Five particles on a line with contact forces, of masses 1, 1, 1, 3 and 3

In the 1D continuum (ħ = 1), five particles with masses 1, 1, 1, 3 and 3 have
H = p₁²/2 + p₂²/2 + p₃²/2 + p₄²/6 + p₅²/6 − δ(x₁₂) − δ(x₁₃) − 2δ(x₁₄) − δ(x₂₃) − 2δ(x₂₄) − 2δ(x₃₄) − δ(x₄₅).
E is the bottom of the spectrum at zero total momentum, with no exchange symmetry imposed. Here xᵢⱼ = xᵢ − xⱼ.

Final and intermediate bounds are rounded outwards (lower ones down, upper ones up). Percentage gaps come from the printed bounds.

1. Pairs. If the momentum k is conjugate to a separation x, the lowest level of ak² − gδ(x) is −g²/(4a). A sum of such terms is at least the sum of their minima, and repulsions can be dropped. If each particle splits its kinetic energy equally among its attractive pairs, they get a = 1/3, 1/3, 5/24, 1/3, 5/24, 5/24, 5/24, and E ≥ −(3/(1/3) + 3·4/(5/24) + 1/(5/24))/4 = −17.85.

2. Local energy. The kinks of ψ = exp(−(1/2)(|x₁₂| + |x₁₃| + 3|x₁₄| + |x₂₃| + 3|x₂₄| + 3|x₃₄| + 3|x₄₅|)) cancel every δ. With the particles in a given order, ψ decays along each gap at a rate that sums the coefficients across it. Let Q = Σ (change of rate at a particle)²/(its mass). With rates in units of 1/2, Hψ/ψ = −(1/8)Q. Up to symmetry the orders are
12345: rates 5, 8, 9, 3; Q = 5² + 3² + 1² + 6²/3 + 3²/3 = 50
12354: rates 5, 8, 9, 12; Q = 5² + 3² + 1² + 3²/3 + 12²/3 = 86
12435: rates 5, 8, 8, 3; Q = 5² + 3² + 5² + 3²/3 = 62
12453: rates 5, 8, 8, 5; Q = 5² + 3² + 3²/3 + 5² = 62
12534: rates 5, 8, 11, 12; Q = 5² + 3² + 3²/3 + 1² + 12²/3 = 86
12543: rates 5, 8, 11, 5; Q = 5² + 3² + 3²/3 + 6²/3 + 5² = 74
14235: rates 5, 11, 8, 3; Q = 5² + 6²/3 + 3² + 5² + 3²/3 = 74
14253: rates 5, 11, 8, 5; Q = 5² + 6²/3 + 3² + 3²/3 + 5² = 74
15234: rates 5, 8, 11, 12; Q = 5² + 3²/3 + 3² + 1² + 12²/3 = 86
41235: rates 12, 11, 8, 3; Q = 12²/3 + 1² + 3² + 5² + 3²/3 = 86
By Barta's inequality a worst order, 12354, gives E ≥ −(1/8)·86 = −10.75.

3. The same ψ as a trial state. An order's weight is its relative multiplicity (1 unless marked) over the product of its rates:
Σ weights = 1/1080 + 1/4320 + 1/960 + 1/1600 + 1/5280 + 1/2200 + 1/1320 + 1/2200 + 1/5280 + 1/3168 = 7/1350 ≤ 0.0051852,
Σ weights·Q = 50/1080 + 86/4320 + 62/960 + 62/1600 + 86/5280 + 74/2200 + 74/1320 + 74/2200 + 86/5280 + 86/3168 = 238/675 ≥ 0.35259,
so E ≤ −(1/8)·0.35259/0.0051852 ≤ −8.49.

Result: −10.75 ≤ E ≤ −8.49. Relative to the trial state's total binding, 8.49, the gaps are 110% (equal shares) and 26.6% (local energy). Orders equivalent to 12354 hold 4.5% of ψ², and those equivalent to 12435, with the largest weight, hold 20.1%.

The same argument bounds each pair of fragments. Their largest Q add up to one of these values, each shown for one split:
2345 and 1: 4² + 2² + 3²/3 + 9²/3 = 50
1235 and 4: 2² + 2² = 8
1234 and 5: 5² + 3² + 1² + 9²/3 = 62
345 and 12: 3² + 3²/3 + 6²/3 + 1² + 1² = 26
235 and 14: 1² + 1² + 3² + 3²/3 = 14
234 and 15: 4² + 2² + 6²/3 = 32
So the break-up threshold is at least −(1/8)·62 = −7.75, and the cluster is bound by at least 0.74.

Second case. Five particles with masses 3, 3, 1, 1 and 1 have
H = p₁²/6 + p₂²/6 + p₃²/2 + p₄²/2 + p₅²/2 − 6δ(x₁₂) − 6δ(x₁₃) − 6δ(x₁₄) − 2δ(x₁₅) − 6δ(x₂₃) − 6δ(x₂₄) − 2δ(x₂₅) − δ(x₃₄) − 2δ(x₃₅) − 2δ(x₄₅).

1. Pairs. If each particle splits its kinetic energy equally among its pairs, they get a = 1/12, 1/6, 1/6, 1/6, 1/6, 1/6, 1/6, 1/4, 1/4, 1/4, and E ≥ −(36/(1/12) + 4·36/(1/6) + 2·4/(1/6) + 1/(1/4) + 2·4/(1/4))/4 = −345.

2. Local energy. The kinks of ψ = exp(−(1/2)(18|x₁₂| + 9|x₁₃| + 9|x₁₄| + 3|x₁₅| + 9|x₂₃| + 9|x₂₄| + 3|x₂₅| + |x₃₄| + 2|x₃₅| + 2|x₄₅|)) cancel every δ. With rates in units of 1/2, Hψ/ψ = −(1/8)Q. Up to symmetry, with relative multiplicities marked ×, the orders are
12345 (×2): rates 39, 42, 27, 10; Q = 39²/3 + 3²/3 + 15² + 17² + 10² = 1124
12354 (×2): rates 39, 42, 27, 21; Q = 39²/3 + 3²/3 + 15² + 6² + 21² = 1212
12534 (×2): rates 39, 42, 40, 21; Q = 39²/3 + 3²/3 + 2² + 19² + 21² = 1316
13245 (×2): rates 39, 42, 27, 10; Q = 39²/3 + 3² + 15²/3 + 17² + 10² = 980
13254 (×2): rates 39, 42, 27, 21; Q = 39²/3 + 3² + 15²/3 + 6² + 21² = 1068
13425 (×2): rates 39, 42, 43, 10; Q = 39²/3 + 3² + 1² + 33²/3 + 10² = 980
13452 (×2): rates 39, 42, 43, 39; Q = 39²/3 + 3² + 1² + 4² + 39²/3 = 1040
13524 (×2): rates 39, 42, 42, 21; Q = 39²/3 + 3² + 21²/3 + 21² = 1104
13542: rates 39, 42, 42, 39; Q = 39²/3 + 3² + 3² + 39²/3 = 1032
15234 (×2): rates 39, 43, 40, 21; Q = 39²/3 + 4² + 3²/3 + 19² + 21² = 1328
15324 (×2): rates 39, 43, 42, 21; Q = 39²/3 + 4² + 1² + 21²/3 + 21² = 1112
31245 (×2): rates 21, 42, 27, 10; Q = 21² + 21²/3 + 15²/3 + 17² + 10² = 1052
31254 (×2): rates 21, 42, 27, 21; Q = 21² + 21²/3 + 15²/3 + 6² + 21² = 1140
31425 (×2): rates 21, 42, 43, 10; Q = 21² + 21²/3 + 1² + 33²/3 + 10² = 1052
31524: rates 21, 42, 42, 21; Q = 21² + 21²/3 + 21²/3 + 21² = 1176
34125 (×2): rates 21, 40, 43, 10; Q = 21² + 19² + 3²/3 + 33²/3 + 10² = 1268
By Barta's inequality the worst order, 15234, gives E ≥ −(1/8)·1328 = −166.

3. The same ψ as a trial state.
Σ weights = 2/442260 + 2/928746 + 2/1375920 + 2/442260 + 2/928746 + 2/704340 + 2/2746926 + 2/1444716 + 1/2683044 + 2/1408680 + 2/1479114 + 2/238140 + 2/500094 + 2/379260 + 1/777924 + 2/361200 ≤ 0.000047396,
Σ weights·Q = 2248/442260 + 2424/928746 + 2632/1375920 + 1960/442260 + 2136/928746 + 1960/704340 + 2080/2746926 + 2208/1444716 + 1032/2683044 + 2656/1408680 + 2224/1479114 + 2104/238140 + 2280/500094 + 2104/379260 + 1176/777924 + 2536/361200 ≥ 0.052654,
so E ≤ −(1/8)·0.052654/0.000047396 ≤ −138.8.

Result: −166 ≤ E ≤ −138.8. Relative to the trial state's total binding, 138.8, the gaps are 149% (equal shares) and 19.6% (local energy). Orders equivalent to 15234 hold 3.0% of ψ², and those equivalent to 31245, with the largest weight, hold 17.7%.

The same argument bounds each pair of fragments. Their largest Q add up to one of these values, each shown for one split:
2345 and 1: 21²/3 + 1² + 10² + 12² = 392
1245 and 3: 30²/3 + 2² + 12²/3 + 20² = 752
1234 and 5: 36²/3 + 17² + 19² = 1082
345 and 12: 3² + 1² + 4² + 18²/3 + 18²/3 = 242
245 and 13: 12²/3 + 1² + 11² + 9²/3 + 9² = 278
234 and 15: 18²/3 + 8² + 10² + 3²/3 + 3² = 284
125 and 34: 21²/3 + 21²/3 + 1² + 1² = 296
124 and 35: 27²/3 + 9²/3 + 18² + 2² + 2² = 602
So the break-up threshold is at least −(1/8)·1082 ≥ −135.3, and the cluster is bound by at least 3.5.

Third case. Five particles with masses 3, 3, 1, 1 and 1 have
H = p₁²/6 + p₂²/6 + p₃²/2 + p₄²/2 + p₅²/2 − 3δ(x₁₂) − 6δ(x₁₃) − 6δ(x₁₄) − 6δ(x₁₅) − 6δ(x₂₃) − 6δ(x₂₄) − 6δ(x₂₅) − 2δ(x₃₄) − 4δ(x₃₅) − 4δ(x₄₅).

1. Pairs. If each particle splits its kinetic energy equally among its pairs, they get a = 1/12, 1/6, 1/6, 1/6, 1/6, 1/6, 1/6, 1/4, 1/4, 1/4, and E ≥ −(9/(1/12) + 6·36/(1/6) + 4/(1/4) + 2·16/(1/4))/4 = −387.

2. Local energy. The kinks of ψ = exp(−(1/2)(9|x₁₂| + 9|x₁₃| + 9|x₁₄| + 9|x₁₅| + 9|x₂₃| + 9|x₂₄| + 9|x₂₅| + 2|x₃₄| + 4|x₃₅| + 4|x₄₅|)) cancel every δ. With rates in units of 1/2, Hψ/ψ = −(1/8)Q. Up to symmetry, with relative multiplicities marked ×, the orders are
12345 (×2): rates 36, 54, 42, 26; Q = 36²/3 + 18²/3 + 12² + 16² + 26² = 1616
12354 (×2): rates 36, 54, 42, 24; Q = 36²/3 + 18²/3 + 12² + 18² + 24² = 1584
12534 (×2): rates 36, 54, 44, 24; Q = 36²/3 + 18²/3 + 10² + 20² + 24² = 1616
13245 (×2): rates 36, 42, 42, 26; Q = 36²/3 + 6² + 16² + 26² = 1400
13254 (×2): rates 36, 42, 42, 24; Q = 36²/3 + 6² + 18² + 24² = 1368
13425 (×2): rates 36, 42, 44, 26; Q = 36²/3 + 6² + 2² + 18²/3 + 26² = 1256
13452 (×2): rates 36, 42, 44, 36; Q = 36²/3 + 6² + 2² + 8² + 36²/3 = 968
13524 (×2): rates 36, 42, 42, 24; Q = 36²/3 + 6² + 18²/3 + 24² = 1152
13542: rates 36, 42, 42, 36; Q = 36²/3 + 6² + 6² + 36²/3 = 936
15234 (×2): rates 36, 44, 44, 24; Q = 36²/3 + 8² + 20² + 24² = 1472
15324 (×2): rates 36, 44, 42, 24; Q = 36²/3 + 8² + 2² + 18²/3 + 24² = 1184
31245 (×2): rates 24, 42, 42, 26; Q = 24² + 18²/3 + 16² + 26² = 1616
31254 (×2): rates 24, 42, 42, 24; Q = 24² + 18²/3 + 18² + 24² = 1584
31425 (×2): rates 24, 42, 44, 26; Q = 24² + 18²/3 + 2² + 18²/3 + 26² = 1472
31524: rates 24, 42, 42, 24; Q = 24² + 18²/3 + 18²/3 + 24² = 1368
34125 (×2): rates 24, 44, 44, 26; Q = 24² + 20² + 18²/3 + 26² = 1760
By Barta's inequality the worst order, 34125, gives E ≥ −(1/8)·1760 = −220.

3. The same ψ as a trial state.
Σ weights = 2/2122848 + 2/1959552 + 2/2052864 + 2/1651104 + 2/1524096 + 2/1729728 + 2/2395008 + 2/1524096 + 1/2286144 + 2/1672704 + 2/1596672 + 2/1100736 + 2/1016064 + 2/1153152 + 1/1016064 + 2/1208064 ≤ 0.000019810,
Σ weights·Q = 3232/2122848 + 3168/1959552 + 3232/2052864 + 2800/1651104 + 2736/1524096 + 2512/1729728 + 1936/2395008 + 2304/1524096 + 936/2286144 + 2944/1672704 + 2368/1596672 + 3232/1100736 + 3168/1016064 + 2944/1153152 + 1368/1016064 + 3520/1208064 ≥ 0.028496,
so E ≤ −(1/8)·0.028496/0.000019810 ≤ −179.8.

Result: −220 ≤ E ≤ −179.8. Relative to the trial state's total binding, 179.8, the gaps are 115% (equal shares) and 22.4% (local energy). Orders equivalent to 34125 hold 8.4% of ψ², and those equivalent to 31254, with the largest weight, hold 9.9%.

The same argument bounds each pair of fragments. Their largest Q add up to one of these values, each shown for one split:
2345 and 1: 15² + 11² + 9²/3 + 17² = 662
1245 and 3: 22² + 9²/3 + 9²/3 + 22² = 1022
1234 and 5: 27²/3 + 9²/3 + 16² + 20² = 926
345 and 12: 6² + 2² + 8² + 9²/3 + 9²/3 = 158
245 and 13: 13² + 13² + 9²/3 + 9² = 446
234 and 15: 18²/3 + 7² + 11² + 9²/3 + 9² = 386
125 and 34: 18²/3 + 18² + 2² + 2² = 440
124 and 35: 18²/3 + 18² + 4² + 4² = 464
So the break-up threshold is at least −(1/8)·1022 ≥ −127.8, and the cluster is bound by at least 52.